A moment bootstrap for the spinless model with two repulsions on the trimerized chain at n = 1/3

Spinless fermions move on an infinite one-dimensional lattice with sites A, B and C in each cell. Each cell's bonds, with the far end's cell offset in brackets, are of four types:
  α (in trimers): A–B, B–C, with t = 1, V = 1
  β (between trimers): C–A(1), with t = 0.5, V = 0.5
  γ (farther pairs): A–C, with t = 0, V = 0.5
  δ (farther pairs): B–A(1), C–B(1), with t = 0, V = 0.5
Each site has four bonds.

  H = Σ_bonds [−t T_ij + V n_i n_j],

with T_ij = c†_i c_j + h.c. and n_i = c†_i c_i. There are n = 1/3 fermions per site, or 1 per cell, and e is the ground-state energy per site. Which families of operators raise the lower bound on e most?

Bounds on e are rounded outwards (lower ones down, upper ones up). Gaps and percentages come from the rounded bounds.

For any operators O_a, the matrix ⟨O_a† O_b⟩ is positive semidefinite. The expectation values (moments) of a ground state averaged over the symmetries of H obey this. So the least energy of all symmetric moments that do, and that have the given density, is a lower bound, which a sum of squares certifies. Sites are named by position, so B1 is site B of cell 1. The equations of motion
  [c(A1), H] = −0.5 c(C0) − c(B1) + 0.5 [n(B0) + n(C0) + n(C1)] c(A1) + n(B1) c(A1),
  [c(B1), H] = −[c(A1) + c(C1)] + 0.5 [n(C0) + n(A2)] c(B1) + [n(A1) + n(C1)] c(B1)
suggest which O to try.

Positive density matrices on single bonds, kept throughout, give e ≥ −0.562048. At that optimum the amplitudes g = ⟨c†_i c_j⟩ around site A have Σg² = 0.3482² + 0.2935² + 2 × 0.0000² ≈ 0.207, about at Pauli's limit ⟨n⟩(1 − ⟨n⟩) = 0.2935 × 0.7065 ≈ 0.207. Operators are taken from windows: those of radius 0 to 7, counted in bonds, around the sites B0 A1 hold 2, 7, 11, 15, 19, 23, 27 and 31 sites. Taking as O every c_i and c†_i in the largest window gives −0.490104. With windows of radius 0, 1, 2, 3, 5 and 7 this bound is −0.562047, −0.493557, −0.490826, −0.490343, −0.490115 and −0.490104.

Upper bounds come from trial states. Uncorrelated sites, filled at random, have energy 4/27. A Hartree–Fock state with about equal densities on equivalent sites gives e ≤ −0.433159. A matrix-product state of bond dimension 16 gives e ≤ −0.434664. A gap is the distance from a lower bound to −0.434664, relative to the energy 4/27 + 0.434664 ≈ 0.582812 gained over the uncorrelated sites.

Each round now tries every remaining family and keeps the best. One-site operators fill the window of radius 3, and the others that of radius 2, which has 19 bonds. Here a pair i, j is a bond; a triple i, j, k is any three connected sites; l is two bonds from i; ñ_i = n_i − ½. Adjoints are included. The 6-site ρ is the density matrix of the sites A0 B0 C0 A1 B1 C1. A ground state also has ⟨[H, O]⟩ = 0, which is tried for number-conserving O of low degree whose equation needs no new moments. Each entry is the rise of the rounded lower bound, in percent of the distance 0.055440 from −0.490104 to the upper bound, and 0 stands for anything under 0.05.
family | new moments at first | round 1 | round 2 | round 3
{n_i, c†_i c_j} | 185 | 95.5 | 0.6 | 0.2
c_i c_j | 58 | 47.3 | 0 | 0
ñ_i c_j | 399 | 97.6 | kept | kept
ñ_i ñ_j | 50 | 0 | 0 | 0
c_i c_j c_k | 271 | 0 | 0.1 | 0
ñ_i c_l | 344 | 0 | 1.9 | kept
6-site ρ | 249 | 90.5 | 0.6 | 0.1
⟨[H, O]⟩ = 0 | 0 | no equations | 0 | 0
Once ñ_i c_j is in, the gain from ñ_i c_l grows from 0% to 1.9%. Most of what {n_i, c†_i c_j} offered in round 1 is also supplied by ñ_i c_j. Most of what 6-site ρ offered in round 1 is also supplied by ñ_i c_j.

In the ladder each row adds to those above it. The last columns are some uncertified means at one optimum. Sums and limits use their unrounded values.
added | moments | largest matrix | seconds for this solve alone | lower bound | gap | T_ij on α | n_i n_j on α | T_ij on β | n_i n_j on β | n_i n_j on δ | Σg² | Pauli's limit
bonds only | 10 | 2 | <0.1 | −0.562048 | 22% | 0.696 | 0.000 | 0.587 | 0.000 | 0.000 | 0.207 | 0.207
c_i | 65 | 31 | <0.1 | −0.490104 | 9.5% | 0.678 | 0.000 | 0.228 | 0.000 | 0.000 | 0.186 | 0.195
ñ_i c_j | 464 | 69 | 0.2 | −0.436010 | 0.23% | 0.684 | 0.005 | 0.178 | 0.051 | 0.109 | 0.180 | 0.189
ñ_i c_l | 999 | 99 | 0.8 | −0.434984 | 0.055% | 0.687 | 0.005 | 0.171 | 0.053 | 0.114 | 0.181 | 0.189
{n_i, c†_i c_j} | 1141 | 99 | 1 | −0.434894 | 0.039% | 0.688 | 0.005 | 0.171 | 0.054 | 0.114 | 0.181 | 0.189
all the others at once | 1591 | 99 | 4 | −0.434830 | 0.028% | 0.688 | 0.005 | 0.171 | 0.054 | 0.115 | 0.181 | 0.188

From the bound −0.434894 after round 3, leaving out c_i costs 0.001703; ñ_i c_j costs 0.001272; ñ_i c_l costs 0.000776; {n_i, c†_i c_j} costs 0.000090.

Result: −0.434830 ≤ e ≤ −0.434664, a gap of 0.028%.